A random-field ferromagnet on the square lattice, repeating every 25 sites

The infinite square lattice consists of the integer points (x, y), with metric R² = x² + y². Spins σ = ±1 have H = −Σ J σσ′ − Σ η σ, with bonds on the pairs at R² = 1. The couplings have periods (5,0) and (0,5). Counting x from 0 along each row, the rows y = 0 to 4 of a cell are abcde, fghij, klmno, pqrst, uvwxy. Two letters name a bond, which may cross into the next cell. Unless listed, J = 1 and η = 0.

Sample 1: η = −1 on d, h, l, o, r; η = 1 on b, f, g, k; η = −2 on c, e, n, q; η = 2 on m, p, w; η = −3 on a, s; η = 3 on j, x, y; η = −4 on t; η = 4 on v.
Sample 2: η = 1 on c, s, u, x, y; η = −2 on r; η = 2 on b, f; η = −3 on t; η = −4 on e, g, n; η = 4 on o.
Sample 3: η = −1 on x; η = 1 on y; η = −2 on k, r; η = 2 on u; η = 3 on n; η = 4 on d, o.
Sample 4: η = 1 on c, l, q, u; η = −2 on e; η = 2 on g, t, v, w; η = −3 on h; η = 3 on j, y; η = −4 on f, n, s; η = 4 on a, i, p, r.

Bound each sample's ground-state energy per cell, E₀, over all configurations of the infinite lattice.

Per cell, E = −S + 2W, where S is the sum of the strengths |J| and |η|, and W is that sum over the broken (positive) terms. A path of bonds between opposite fields, written [a…b], must break a bond or an end's field. If such paths are weighted so that those through each term add to at most its strength, their total weight is at most W. Those tried here repeat no letter and have at most 6 terms.

Sample 1 has S = 96. Its shortest candidates have 3 terms ([ab], [af], [bc], [cw], [dx], [ej], [ey], [gh], [gl], [hm], [jo], [kl], [ko], [lm], [mn], [mr], [pq], [pt], [qv], [rw], [sx], [ty]), and the best weights give W ≥ 16. Breaking af, cw, dx, ej, ey, mn, pq, pt, qv, sx, ty, b, h, l, o, r in every cell (a single letter is a field) would pay for these, but gives [aup] no break. Allowing up to 4, 5 terms (97, 280 candidates) gives 20, 21.
The certificate puts weight 1 on [af], [ab], [cw], [dx], [ej], [ey], [gh], [kl], [mr], [mn], [pt], [qv], [sx], [ty], [auv], [cbv], [jot], [jin], [okp], [srw], [qpuy]. So E₀ ≥ −96 + 2·21 = −54.
Setting σ = +1 only on v, w, x, y breaks bv, cw, dx, ey, qv, rw, sx, ty, uv, uy, b, f, g, j, k, m, p, so W = 21 and E₀ = −54. The shortest paths proved 76% of W.

Sample 2 has S = 80. Its shortest candidates have 3 terms ([bg], [ey], [fg], [no], [ns], [ot], [rs], [st], [ty]), and the best weights give W ≥ 6. Breaking bg, fg, no, ot, s, y in every cell would pay for these, but gives [bae] no break. Allowing up to 4, 5 terms (28, 84 candidates) gives 11, 13.
The certificate puts weight 1 on [bg], [fg], [no], [ot], [rs], [ty], [bae], [cwr], [ejo], [eyu], [edx], [fklg], [okpt]. So E₀ ≥ −80 + 2·13 = −54.
Setting σ = −1 on the whole cell breaks b, c, f, o, s, u, x, y, so W = 13 and E₀ = −54. The shortest paths proved 46% of W.

Sample 3 has S = 69. Its shortest candidates have 3 terms ([dx], [ko], [xy]), and the best weights give W ≥ 2. Breaking ko, x in every cell would pay for these, but gives [kpu] no break. Allowing up to 4 terms (9 candidates) gives 5.
The certificate puts weight 1 on [ko], [xy], [kpu], [nsr], [nmr]. So E₀ ≥ −69 + 2·5 = −59.
Setting σ = +1 on the whole cell breaks k, r, x, so W = 5 and E₀ = −59. The shortest paths proved 40% of W.

Sample 4 has S = 101. Its shortest candidates have 3 terms ([ae], [af], [ch], [ej], [ey], [fg], [fj], [gh], [hi], [in], [rs], [st]), and the best weights give W ≥ 11. Breaking af, ch, fg, fj, gh, hi, in, rs, st, e in every cell would pay for these, but gives [fkp] no break. Allowing up to 4 terms (42 candidates) gives 15.
The certificate puts weight 1 on [af], [ae], [ch], [ey], [fg], [fj], [gh], [hi], [in], [rs], [st], [fkp], [jon], [nmr], [sxw]. So E₀ ≥ −101 + 2·15 = −71.
Setting σ = −1 only on f, n, s breaks af, fg, fj, fk, in, mn, no, rs, st, sx, e, h, so W = 15 and E₀ = −71. The shortest paths proved 73% of W.

All this took 0.2 s, with the cell's paths already listed.